E⊗e Jahn–Teller model: sixth level of a sector

A doublet (σz = ±1, σ₊ = σ₋† = |↑⟩⟨↓|) couples to the two circular components a and b of an untruncated vibration. In units of a's quantum,
H = a†a + b†b + 0.4(aσ₊ + a†σ₋) + 0.4(b†σ₊ + bσ₋).
Enclose the sixth-lowest eigenvalue E among the states that H connects to |0,0,↓⟩ (no quanta in a, none in b).

Bounds are rounded outwards (lower ones down, upper ones up). Gaps come from the printed numbers.

aσ₊ annihilates |0,0,↓⟩, and b†σ₊ and a†σ₋ alternately generate |0,0,↓⟩, |0,1,↑⟩, |1,1,↓⟩, |1,2,↑⟩, |2,2,↓⟩, …. In this chain d(n) = ⟨n|H|n⟩ and β(n) = ⟨n−1|H|n⟩², counting sites from 0.
|j,j,↓⟩: d(2j) = j + j = 2j, β(2j) = 0.16j.
|j,j+1,↑⟩: d(2j+1) = j + (j+1) = 2j + 1, β(2j+1) = 0.16(j+1).
Thus d = 0, 1, 2, 3, 4, 5, 6, 7, … and β = 0, 0.16, 0.16, 0.32, 0.32, 0.48, 0.48, 0.64, ….

For any weight q > 0, a link can lower the energy by at most qψ(n)² + (β/q)ψ(n−1)², by a completed square. So H ≥ diag R, with R(n) = d(n) − q(n) − β(n+1)/q(n+1) and q(0) = 0. For the tail, q(2j) = 0.4j and q(2j+1) = 0.4(j+1) give
R(2j) = 2j − 0.4j − 0.4 = 1.6j − 0.4,
R(2j+1) = 2j + 1 − 0.4(j+1) − 0.4 = 1.6j + 0.2.
Beyond site 9, R(n) ≥ R(10) = 7.6 ≥ x = 4.943, so there the pivots of H − x, eliminated inwards by p(n) = d(n) − x − β(n+1)/p(n+1), are at least q(n). From q(10) = 2, rounding down:
p(9): 4.057 − 0.8/2 → 3.657
p(8): 3.057 − 0.8/3.657 → 2.838
p(7): 2.057 − 0.64/2.838 → 1.831
p(6): 1.057 − 0.64/1.831 → 0.707
p(5): 0.057 − 0.48/0.707 → −0.622
p(4): −0.943 + 0.48/0.622 → −0.172
p(3): −1.943 + 0.32/0.172 → −0.083
p(2): −2.943 + 0.32/0.083 → 0.912
p(1): −3.943 − 0.16/0.912 → −4.119
p(0): −4.943 + 0.16/4.119 → −4.905
With five negative pivots, Sylvester's law of inertia allows at most five levels below x, so E ≥ 4.943.

Cutting the chain after site 9 can only raise each level (Ritz). At x = 4.945, rounding up:
p(9): 4.055 → 4.055
p(8): 3.055 − 0.8/4.055 → 2.858
p(7): 2.055 − 0.64/2.858 → 1.832
p(6): 1.055 − 0.64/1.832 → 0.706
p(5): 0.055 − 0.48/0.706 → −0.624
p(4): −0.945 + 0.48/0.624 → −0.175
p(3): −1.945 + 0.32/0.175 → −0.116
p(2): −2.945 + 0.32/0.116 → −0.186
p(1): −3.945 + 0.16/0.186 → −3.084
p(0): −4.945 + 0.16/3.084 → −4.893
Six are negative, so E < 4.945.

Likewise, with more digits and enough sites to converge, for levels 1 to 7:
level | uncoupled | lower | upper
1 | 0 | −0.1494 | −0.1493
2 | 1 | 0.9768 | 0.9769
3 | 2 | 1.8719 | 1.8720
4 | 3 | 2.9585 | 2.9586
5 | 4 | 3.8886 | 3.8887
6 | 5 | 4.9441 | 4.9442
7 | 6 | 5.9015 | 5.9016
Levels 2 and 3 stay at least 0.895 apart.

Levels 5 to 7 have the mean spacing D ≈ 1.01. Each row is a separate certificate, whose pivots keep more digits than the worked ones.
last site kept | lower (pivots) | upper (chain cut there) | gap/D | time
5 | 4.40 (tail) | 5.39 | 0.98 | 3 ms
6 | 4.92 | 5.05 | 0.13 | 3 ms
7 | 4.932 | 4.957 | 0.025 | 3 ms
8 | 4.9431 | 4.9451 | 0.0020 | 3 ms
10 | 4.9441395 | 4.9441430 | 3.5e-6 | 3 ms
11 | 4.944141557 | 4.944141652 | 9.4e-8 | 3 ms
(tail): set by the least R further out.

The uncertified eigenvector's largest weights are 33% on |2,3,↑⟩, 32% on |3,3,↓⟩ and 27% on |2,2,↓⟩, with ⟨a†a⟩ ≈ 2.36, ⟨b†b⟩ ≈ 2.77 and ⟨σz⟩ ≈ −0.173.